The transverse-field Ising model on a ring of 5 with a dangling site on each vertex, at Γ = 3

With Pauli matrices on 10 sites, H = C − Γ Σ Xᵢ and C = Σ J ZᵢZⱼ over 10 bonds:
J = 1 on 1–2, 1–5, 1–6, 2–3, 2–7, 3–4, 3–8, 4–5, 4–9, 5–10
Bound the lowest energy E₀.

Bounds are rounded outwards (lower ones down, upper ones up), and the values g(b) are rounded down before they are summed. Errors come from the printed bounds.

C is least, −8, in 10 configurations, such as {2,4,5,6,8} down, which frustrates 4–5. So −8 − 10×3 = −38 ≤ E₀ ≤ −30, the energy with every X = 1. Give each site half of its bonds' energy, of size at most ½Σ|J|. Xᵢ anticommutes with that, so E₀ ≥ −5×√(3² + 0.5²) − 5×√(3² + 1.5²) ≥ −31.978.

No off-diagonal element is positive, so E₀ ≥ min Hψ/ψ over configurations, for any ψ > 0 (Barta). Take ψ = r^(C/2) with r = 0.855. If flipping site i raises C by 2bᵢ, then Hψ/ψ = Σ g(bᵢ) with g(b) = −b/2 − 3×0.855ᵇ, which is at least −3.376 at b = 3, −3.065 at 1, −3.009 at −1, −3.3 at −3. The worst configuration at each value of C:
C | configurations | down spins of the worst | Hψ/ψ
−8 | 10 | {2,4,5,6,8} | 3g(3) + 7g(1) ≥ −31.583
−6 | 50 | {2,4,6,8} | 3g(3) + 5g(1) + 2g(−1) ≥ −31.471
−4 | 120 | {2,5,6} | 3g(3) + 3g(1) + 4g(−1) ≥ −31.359
−2 | 200 | {1,2,4,5,6,8} | g(3) + 6g(1) + 2g(−1) + g(−3) ≥ −31.084
0 | 252 | {2,6,8} | g(3) + 5g(1) + 2g(−1) + 2g(−3) ≥ −31.319
2 | 220 | {2,6} | g(3) + 3g(1) + 4g(−1) + 2g(−3) ≥ −31.207
4 | 120 | {1} | g(3) + g(1) + 6g(−1) + 2g(−3) ≥ −31.095
6 | 40 | {6,7} | 2g(1) + 5g(−1) + 3g(−3) ≥ −31.075
8 | 10 | {6} | g(1) + 5g(−1) + 4g(−3) ≥ −31.31
10 | 2 | {} | 5g(−1) + 5g(−3) ≥ −31.545
So Barta's bound is E₀ ≥ −31.583.

The eigenvector certifies −30.84184 ≤ E₀ ≤ −30.84183. It has mean X ≈ 0.97, and weight ≈ 0.035 on the 10 minima of C. Optimized Barta and Rayleigh bounds, with sizes counted after symmetry, and errors from that upper end relative to the 0.84183 that it gains below −30:
  log ψ ∝ C (1 parameter): −31.570 (86%) and −30.8343 (0.89%)
  a weight per bond (2 parameters): −31.471 (75%) and −30.8343 (0.89%)
  + ZᵢZⱼ at distance 2 (4 parameters): −30.924 (9.8%) and −30.84163 (0.024%)
  + all ZᵢZⱼ (7 parameters): −30.901 (7.0%) and −30.84179 (<0.01%)
  + any function of each bᵢ (8 parameters): −30.856 (1.7%) and −30.84183 (<0.01%)
Minimizing ⟨H⟩ subject only to ⟨O†O⟩ ≥ 0 needs no enumeration. It gives −30.861 (2.3%; 23 moments) with O spanned by 1 and single Paulis, −30.861 (2.3%; 37 moments) with bond ZZ too and −30.84215 (0.038%; 154 moments) with all bond strings.

The two simple lower bounds at other fields, each retuned, with wC shared out among the sites and the rest bounded by C's minimum:
Γ | w | anticommutation ≥ | r | Barta ≥ | E₀ ≤
0.25 | 0.3 | −9.64 | 0.43 | −8.82 | −8.36
1 | 1 | −14.61 | 0.676 | −13.66 | −12.54
10 | 1 | −100.63 | 0.9519 | −100.51 | −100.25